Sturmian bounds for H₆⁵⁺ as an uneven chain

Nuclei 1–6, each of charge 1, are fixed on the z axis at 0, 0.9, 1.5, 2.4, 3.3 and 4.2. An electron in ℝ³, at distances r₁, …, r₆ from them, has H = −½Δ − 1/r₁ − … − 1/r₆ in atomic units. We enclose its ground energy E.

Bounds are rounded outwards (lower ones down, upper ones up), and the ratios Mv/v up for E's lower bound and down for its upper one. Gaps and percentages of −E come from the printed bounds.

The point group is C∞v, and no two sites are equivalent. The table gives the distances Rᵢⱼ, the potential of the other charges Zⱼ, and ⟨H⟩ (rounded up) in each nucleus's own 1s orbital. Distances, overlaps and matrices are shown rounded, but used unrounded.
site | to 1 | to 2 | to 3 | to 4 | to 5 | to 6 | Σ Zⱼ/Rᵢⱼ | 1s energy
1 | 0 | 0.9 | 1.5 | 2.4 | 3.3 | 4.2 | 2.74 | −2.78
2 | 0.9 | 0 | 0.6 | 1.5 | 2.4 | 3.3 | 4.16 | −3.41
3 | 1.5 | 0.6 | 0 | 0.9 | 1.8 | 2.7 | 4.37 | −3.58
4 | 2.4 | 1.5 | 0.9 | 0 | 0.9 | 1.8 | 3.86 | −3.52
5 | 3.3 | 2.4 | 1.8 | 0.9 | 0 | 0.9 | 3.50 | −3.24
6 | 4.2 | 3.3 | 2.7 | 1.8 | 0.9 | 0 | 2.58 | −2.67
Site 3 gives E ≤ −3.58, and merging all 6 units of charge gives E ≥ −18.

In the inner product of −½Δ + k²/2, k/rᵢ = Σₙ Pᵢₙ/n, where Pᵢₙ projects on the n² Sturmians of shell n about site i (hydrogen orbitals, all with exponent k). So H ≥ −k²/2 exactly when K = Σ ZᵢPᵢₙ/n is at most k (Birman–Schwinger). Past shell N, replacing 1/n by 1/(N+1) raises K and gives a lower bound on E, while replacing it by 0 gives an upper bound. As Σₙ Pᵢₙ = 1, either leaves a finite matrix.

For N = 1, K ≤ 3 + ½Σ ZᵢPᵢ₁, and that sum's nonzero eigenvalues are those of Mᵢⱼ = S(Rᵢⱼ)Zⱼ, with the overlap S(R) = (1+kR)e^(−kR). For a positive v, the top one lies between the least and greatest (Mv)ᵢ/vᵢ (Collatz–Wielandt). At k = 3.8, S(0.6) = 0.335, S(0.9) = 0.145, S(1.5) = 0.022, S(1.8) = 0.0084, S(2.4) = 0.0011 and the rest are under 0.0005. Here are M and a v:
M | 1 | 2 | 3 | 4 | 5 | 6 | v | Mv/v
1 | 1 | 0.145 | 0.022 | 0.001 | <0.001 | <0.001 | 1 | 1.169
2 | 0.145 | 1 | 0.335 | 0.022 | 0.001 | <0.001 | 1 | 1.504
3 | 0.022 | 0.335 | 1 | 0.145 | 0.008 | <0.001 | 1 | 1.512
4 | 0.001 | 0.022 | 0.145 | 1 | 0.145 | 0.008 | 1 | 1.322
5 | <0.001 | 0.001 | 0.008 | 0.145 | 1 | 0.145 | 1 | 1.299
6 | <0.001 | <0.001 | <0.001 | 0.008 | 0.145 | 1 | 1 | 1.154
So K ≤ 3 + 1.512/2 ≤ 3.8, and E ≥ −7.22.
For the upper bound, K ≥ Σ ZᵢPᵢ₁. At k = 2.1, S(0.6) = 0.641, S(0.9) = 0.437, S(1.5) = 0.178, S(1.8) = 0.109, S(2.4) = 0.039, S(2.7) = 0.023, S(3.3) = 0.0078 and S(4.2) = 0.0015. Here are M and a v:
M | 1 | 2 | 3 | 4 | 5 | 6 | v | Mv/v
1 | 1 | 0.437 | 0.178 | 0.039 | 0.008 | 0.001 | 8 | 2.164
2 | 0.437 | 1 | 0.641 | 0.178 | 0.039 | 0.008 | 14 | 2.113
3 | 0.178 | 0.641 | 1 | 0.437 | 0.109 | 0.023 | 15 | 2.106
4 | 0.039 | 0.178 | 0.437 | 1 | 0.437 | 0.109 | 12 | 2.106
5 | 0.008 | 0.039 | 0.109 | 0.437 | 1 | 0.437 | 8 | 2.153
6 | 0.001 | 0.008 | 0.023 | 0.109 | 0.437 | 1 | 4 | 2.316
So K reaches 2.106 ≥ 2.1, and E ≤ −2.205.

More shells, with k tuned, give these bounds in interval arithmetic. Only functions invariant under C∞v are needed, as the ground state is positive.
N | functions | tail 6/(N+1) | lower | upper | gap/(−E) | time
1 | 6 | 3 | −6.91 | −2.23 | 109% | 0.1 s
2 | 18 | 2 | −5.04 | −3.03 | 47% | 80 ms
3 | 36 | 3/2 | −4.56 | −3.63 | 22% | 70 ms
4 | 60 | 6/5 | −4.40 | −3.96 | 10% | 50 ms
6 | 126 | 6/7 | −4.32 | −4.21 | 2.6% | 0.1 s
8 | 216 | 2/3 | −4.301 | −4.265 | 0.84% | 0.2 s
12 | 468 | 6/13 | −4.2938 | −4.2850 | 0.21% | 0.5 s
16 | 816 | 6/17 | −4.2922 | −4.2886 | 0.084% | 1.5 s
20 | 1260 | 2/7 | −4.2917 | −4.2897 | 0.047% | 3.7 s
From N = 12 to 20 the gap falls like N^−2.9. The upper bound passes site 3's −3.58 by N = 3. An uncertified Ritz calculation in 294 Gaussians gives −4.2909.

A cut only misprices the weight beyond it. Here, uncertified, are the N = 20 trial state's weights ⟨Pᵢₙ⟩ in percent, the Gaussians' ⟨1/rᵢ⟩ = −∂E/∂Zᵢ, and the same derivative of the N = 2 lower bound.
site | n=1 | 2 | 3 | 4 | 5 | 6 | 7 | n>7 | ⟨1/rᵢ⟩ | at N=2
1 | 5.5 | 18.0 | 29.5 | 23.4 | 11.8 | 5.4 | 2.5 | 3.9 | 0.669 | 1.07
2 | 39.1 | 32.2 | 17.4 | 6.1 | 2.8 | 0.9 | 0.5 | 1.0 | 1.24 | 1.87
3 | 57.6 | 28.1 | 11.2 | 1.1 | 1.2 | 0.2 | 0.2 | 0.4 | 1.48 | 1.95
4 | 34.7 | 31.6 | 22.7 | 5.9 | 2.8 | 0.8 | 0.5 | 1.0 | 1.18 | 1.24
5 | 9.5 | 17.4 | 25.8 | 22.1 | 12.8 | 5.2 | 2.7 | 4.5 | 0.715 | 0.932
6 | 1.1 | 4.6 | 12.0 | 19.9 | 22.5 | 17.0 | 9.0 | 13.9 | 0.437 | 0.847
So ⟨−½Δ⟩ ≈ −4.291 + 0.669 + 1.24 + 1.48 + 1.18 + 0.715 + 0.437 ≈ 1.4. Cutting only some sites from 16 shells to 2 drops the lower bound from −4.293 to −4.576 for {6} (6.6% of −E), −4.437 for {5} (3.4%), −4.431 for {1} (3.2%), −4.327 for {2} (0.79%), −4.324 for {4} (0.72%) and −4.303 for {3} (0.23%).

Changing the charge of {2}, at N = 16:
charge | E
0.25 | [−3.5878, −3.5850]
0.5 | [−3.7811, −3.7783]
0.75 | [−4.0112, −4.0083]
1 | [−4.2922, −4.2886]
1.25 | [−4.6334, −4.6282]
1.5 | [−5.0362, −5.0283]
E is concave in it, with slope −⟨1/r₂⟩. So the chords from 1 to 0.75 and 1.25 prove 1.1 ≤ ⟨1/r₂⟩ ≤ 1.38.